Free energy of the hard-core lattice gas on the square-centred square–octagon lattice with two types of bond

The infinite square-centred square–octagon lattice has sites A to E in each cell (x,y). With a bare letter meaning cell 0, the bonds of type 1 are the translates of A–C, A–E(0,−1), B–C, B–D(−1,0), C–D and C–E; those of type 2 are the translates of A–B, A–D, B–E and D–E. Each site holds n = 0 or 1 particles. The Boltzmann weight has a factor (1 − nᵢnⱼ) for each bond of type 1 and 5^(nᵢnⱼ) for each bond of type 2. Z sums these weights on a box of N sites with free boundaries. Bound p = lim (ln Z)/N, which is −βf per site.

Bounds are rounded outwards (lower ones down, upper ones up). Gaps and percentages come from the printed numbers.

Label sublattices by x + y mod 2, and give the states 0, 1 independent probabilities (1/20, 19/20) on A₀, B₀, D₀ and E₀; (1, 0) on A₁, B₁, C₀, D₁ and E₁; (1/2, 1/2) on C₁, which breaks no exclusion. By Gibbs–Bogoliubov, p is at least any state's entropy plus its mean log weight, here 0.1487 + 0.3610 ln 5, so p ≥ 0.7297.

Order the sites by y, then x, then letter, and write the weight as a product of one factor W per site, which depends on that site and on a few earlier ones, its shield. Summing over the last site turns its W into a number R(shield), and so on backwards, so each site multiplies Z by between min R and max R. Moving a positive factor from some sites in one W to their translates in another leaves p unchanged, and can make R more even. Each site is numbered 0, and its shield 1, 2, … is the first k of its list, but always includes those before the semicolon, with which it interacts.
A: E(0,−1); D(−1,0), E(1,−1), E(−1,0), E(2,−1), E(3,−1), E(−2,0), E(4,−1), E(−3,0)
B: A, D(−1,0); E(1,−1), E(−1,0), E(2,−1), E(−2,0), E(3,−1), E(−3,0), E(4,−1)
C: B, A; E(1,−1), E(−1,0), E(2,−1), E(−2,0), E(3,−1), E(−3,0), E(4,−1)
D: C, A; B, E(1,−1), E(2,−1), E(−1,0), E(3,−1), E(−2,0), E(4,−1)
E: D, C, B; E(−1,0), E(−2,0), E(1,−1), E(2,−1), E(−3,0), E(3,−1)
States that break an exclusion within the shield cannot occur, and are left out.

With nothing moved, only the sites that interact with site 0 matter.
A: W = (1 − n₀n₁), so R(0) = 2, R(1) = 1.
B: W = (1 − n₀n₂) · 5^(n₀n₁), so R(00) = 2, R(01) = R(11) = 1, R(10) = 1 + 5 = 6.
C: W = (1 − n₀n₁)(1 − n₀n₂), so R(00) = 2, R(01) = R(10) = R(11) = 1.
D: With the exclusion already obeyed on 1–2, W = (1 − n₀n₁) · 5^(n₀n₂), so R(00) = 2, R(01) = 1 + 5 = 6, R(10) = 1.
E: With the exclusion already obeyed on 1–2 and 2–3, W = (1 − n₀n₂) · 5^(n₀n₁ + n₀n₃), so R(000) = 2, R(001) = R(100) = 1 + 5 = 6, R(010) = 1, R(101) = 1 + 25 = 26.
Hence 1 × 1 × 1 × 1 × 1 ≤ e^(5p) ≤ 2 × 6 × 2 × 6 × 26, and 0.000 ≤ p ≤ 1.646.

At k = 1, move factors from 1 of A to 0 of E; 1 of B to 0 of A; 2 of B to 0 of D; 2 of C to 0 of A; 1 of C to 0 of B; 2 of D to 0 of A; 1 of D to 0 of C; 3 of E to 0 of B and 1 of E to 0 of D.
A: W = (1 − n₀n₁) · (13/3)^n₁ · (13/7)^n₀ · (7/9)^n₀ · (9/4)^n₀, so R(0) = 1 + 13/4 = 17/4, R(1) = 13/3.
B: W = (1 − n₀n₂) · 5^(n₀n₁) · (7/13)^n₁ · (16/3)^n₂ · (7/9)^n₀ · (7/3)^n₀, so R(00) = 1 + 49/27 = 76/27, R(01) = 16/3, R(10) = 7/13 + 1715/351 = 1904/351, R(11) = 112/39.
C: W = (1 − n₀n₁)(1 − n₀n₂) · (9/7)^(n₁ + n₂) · (7/10)^n₀, so R(00) = 1 + 7/10 = 17/10, R(01) = R(10) = 9/7, R(11) = 81/49.
D: With the exclusion already obeyed on 1–2, W = (1 − n₀n₁) · 5^(n₀n₂) · (3/16)^n₀ · (4/9)^n₂ · (10/7)^n₁ · (7/3)^n₀, so R(00) = 1 + 7/16 = 23/16, R(01) = 4/9 + 35/36 = 17/12, R(10) = 10/7.
E: With the exclusion already obeyed on 1–2 and 2–3, W = (1 − n₀n₂) · 5^(n₀n₁ + n₀n₃) · (3/13)^n₀ · (3/7)^(n₁ + n₃), so R(000) = 1 + 3/13 = 16/13, R(001) = R(100) = 3/7 + 45/91 = 12/13, R(010) = 1, R(101) = 9/49 + 675/637 = 792/637.
Hence 17/4 × 76/27 × 9/7 × 17/12 × 12/13 ≤ e^(5p) ≤ 13/3 × 1904/351 × 17/10 × 23/16 × 792/637, and 0.600 ≤ p ≤ 0.854.

Next, arbitrary moved factors are optimized for each side separately, the lower one by a local search. The upper bound is then the Markov entropy decomposition, which replaces the entropy per site by that of a site given its shield. Gaps are relative to Δ ≈ 0.755, the midpoint of the best bounds.
k | shield states | p ≥ | p ≤ | gap/Δ | time
1 | 18 | 0.644 | 0.825 | 24% | 0.08 s
2 | 20 | 0.676 | 0.819 | 19% | 0.07 s
3 | 34 | 0.698 | 0.805 | 14% | 0.07 s
4 | 68 | 0.731 | 0.771 | 5.3% | 0.1 s
5 | 136 | 0.742 | 0.766 | 3.2% | 0.1 s
6 | 272 | 0.746 | 0.762 | 2.1% | 0.2 s
7 | 544 | 0.7501 | 0.7592 | 1.2% | 0.4 s
8 | 1,088 | 0.7511 | 0.7584 | 0.97% | 2 s
9 | 2,176 | 0.7527 | 0.7572 | 0.60% | 13 s

The table's lower bounds first beat the product state's at k = 4. The Bethe approximation, 0.7457, lies 0.93% of Δ below the best lower bound. At k = 7, the upper bound is 1.646 with nothing moved, 0.8254 with one-site factors, 0.7651 with pairs, 0.7595 with triples and 0.7592 with four-site factors, as with all factors.

The local distribution that attains the k = 9 upper bound has, uncertified, ⟨nᵢnⱼ⟩ = 0.365 on type 2 and ⟨nᵢ⟩ = 0.401, against 0.451 and 0.430 in the product state. With an added weight w^(nᵢ) for each site, the bounds on p are these.
w | product state ≥ | k = 7 ≥ | k = 7 ≤
4/5 | 0.634 | 0.6650 | 0.6713
7/8 | 0.672 | 0.6988 | 0.7061
10/11 | 0.688 | 0.7134 | 0.7212
1 | 0.729 | 0.7501 | 0.7592
11/10 | 0.771 | 0.787 | 0.798
8/7 | 0.787 | 0.802 | 0.814
5/4 | 0.827 | 0.838 | 0.851